Two-sided bounds on the ionization energies of methyl vinyl ether

Methyl vinyl ether, C₃H₆O, has the SMILES C=COC, whose order numbers its heavy atoms. The conformer taken has these (x, y, z) in Å and their images under x → −x: C1 (0, −0.25, −1.45), C2 (0, 0.85, −0.69), O3 (0, 0.95, 0.66), C4 (0, −0.27, 1.39), H on C1 (0, −1.26, −1.04), H on C1 (0, −0.15, −2.52), H on C2 (0, 1.85, −1.13), H on C4 (0, 0.01, 2.45), H on C4 (0.89, −0.86, 1.16). Ĥ is the Coulomb Hamiltonian of 8 electrons (24 more are frozen) in 7 orbitals: 12a′² 2a″² 13a′² 3a″² of Hartree–Fock (RHF) in cc-pVDZ, and the span of their 3 most occupied MP2 natural virtuals. Its rounded integrals define a finite-basis problem, not the continuum one. Energies are in eV, with totals counted from E(RHF) = −191.931 Eh. The Fock levels are 12a′ −14.37 (46% on H), 2a″ −13.58 (35% on O3), 13a′ −13.55 (44% on O3), 3a″ −9.28 (54% on C1), 4a″ 7.84 (51% on C2), 5a″ 23.07 and 14a′ 23.41. Percentages are uncertified weights of orbitals on atoms (all H together) and, below, of vectors in excitations i → a of the RHF determinant (only the largest are listed).

ψ is the lowest of 254 ¹A′ states (in Cs). Bound the vertical ionization energies I₁ ≤ I₂ ≤ …, counted within each symmetry, to ²A″ and ²A′ states of C₃H₆O⁺ in the same orbitals, with trial spaces of up to n + 1 holes and n particles (1h, 2h1p, …) and sharp floors under higher levels. Bounds are rounded outwards. Widths are taken from the printed bounds; other table entries, intermediate steps and diagnostics use unrounded values.

As exceptions, the intervals for I + ε and comparisons between bounds come from the printed numbers. In the tables, the Ritz value θ₁ is an upper bound, and so is rounded up.

A converged Temple bound fixes ψ's energy at −1.0414. Counted from there, Ritz values θ_j are upper bounds on I_j. Let W be the Gram matrix of their residuals, with W₁₁ = σ₁². Let β_m be level m + 1, rounded down after an untimed diagonalization and proved by a Cholesky factorization, so that I_(m+1) ≥ β_m. If θ_m < β_m, the eigenvalues of the m×m matrix θ_j δ_jk − W_jk/√((β_m − θ_j)(β_m − θ_k)) are lower bounds on I₁ to I_m (Lehmann; Temple for m = 1).

²A″ has 392 states, beginning with 96% 3a″ hole, 91% 2a″ hole, 86% 3a″² → 4a″ and 82% 2a″ 3a″ → 4a″, and β₁ = 13.14, β₂ = 17.49 and β₃ = 20.72. The bare 3a″ hole has θ = 9.281 + 1.041, and 27% of its variance is from 2h1p terms; its largest part is 19% 2a″ 13a′ 3a″ → 5a″ 14a′. At 2h1p, θ₁ = 9.955, θ₂ = 13.922, W₁₁ = 21.03, W₂₂ = 24.09 and |W₁₂| = 3.667. Temple gives I₁ ≥ 9.955 − 21.03/(13.14 − 9.955) ≈ 3.35. For m = 2 the diagonal is 9.955 − 21.03/7.535 = 7.16 and 13.922 − 24.09/3.568 = 7.17, and the coupling 3.667/√(7.535×3.568) = 0.707, so I₁ ≥ 6.45 and I₂ ≥ 7.87.
space | size | ms | θ₁ | σ₁ | I₁ ≥ (m = 1) | I₁ ≥ (m = 2) | I₁ ≥ (m = 3) | I₂ without β₁
1h | 2 | 1 | 10.33 | 5.44 | −0.18 | −0.55 | – | [6.51, 14.63]
2h1p | 26 | 1 | 9.96 | 4.59 | 3.35 | 6.45 | 7.70 | [8.62, 13.93]
3h2p | 122 | 3 | 9.527 | 0.922 | 9.291 | 9.416 | 9.434 | [12.88, 13.18]
4h3p | 270 | 8 | 9.517 | 0.416 | 9.468 | 9.494 | 9.500 | [13.085, 13.147]
5h4p | 366 | 13 | 9.5144 | 0.0607 | 9.5133 | 9.5138 | 9.5140 | [13.1394, 13.1406]
At 2h1p, m = 3 is 2.9 times as tight as Temple.

²A′ has 392 states, beginning with 93% 13a′ hole, 94% 12a′ hole, 92% 13a′ 3a″ → 4a″ and 96% 12a′ 3a″ → 4a″, and β₁ = 14.20, β₂ = 18.96 and β₃ = 20.04. The bare 13a′ hole has θ = 13.550 + 1.041, and 40% of its variance is from 2h1p terms; its largest part is 22% 13a′ 3a″² → 4a″². At 3h2p, Temple gives I₁ ≥ 13.113 − 1.525²/(14.20 − 13.113) ≈ 10.97.
space | size | ms | θ₁ | σ₁ | I₁ ≥ (m = 1) | I₁ ≥ (m = 2) | I₁ ≥ (m = 3) | I₂ without β₁
1h | 2 | 1 | 14.60 | 6.68 | – | 3.87 | – | [4.71, 15.42]
2h1p | 26 | 1 | 13.88 | 4.61 | −51.66 | 5.37 | −50.08 | [9.79, 15.26]
3h2p | 122 | 4 | 13.12 | 1.52 | 10.97 | 12.71 | 11.25 | [13.89, 14.23]
4h3p | 270 | 7 | 13.081 | 0.676 | 12.672 | 13.001 | 13.013 | [14.00, 14.22]
5h4p | 366 | 13 | 13.0747 | 0.115 | 13.0629 | 13.0724 | 13.0727 | [14.2006, 14.2019]
6h5p | 390 | 14 | 13.0746 | 0.0177 | 13.0742 | 13.0744 | 13.0744 | [14.2010, 14.2019]
At 2h1p, m = 2 is 7.7 times as tight as Temple.

The best bounds, including those from β, compare with Koopmans' theorem (ε is the Fock level, as rounded) as follows, for the distinct tabulated levels enclosed to within 2 eV:
state | largest part | I | width/I | Koopmans' −ε | I + ε
1 ²A″ | 96% 3a″ hole | [9.5140, 9.5144] | 0.0042% | 9.28 | [0.2340, 0.2344]
1 ²A′ | 93% 13a′ hole | [13.0744, 13.0746] | 0.0015% | 13.55 | [−0.4756, −0.4754]
2 ²A″ | 91% 2a″ hole | [13.14, 13.1406] | 0.0046% | 13.58 | [−0.4400, −0.4394]
2 ²A′ | 94% 12a′ hole | [14.2010, 14.2019] | 0.0063% | 14.37 | [−0.1690, −0.1681]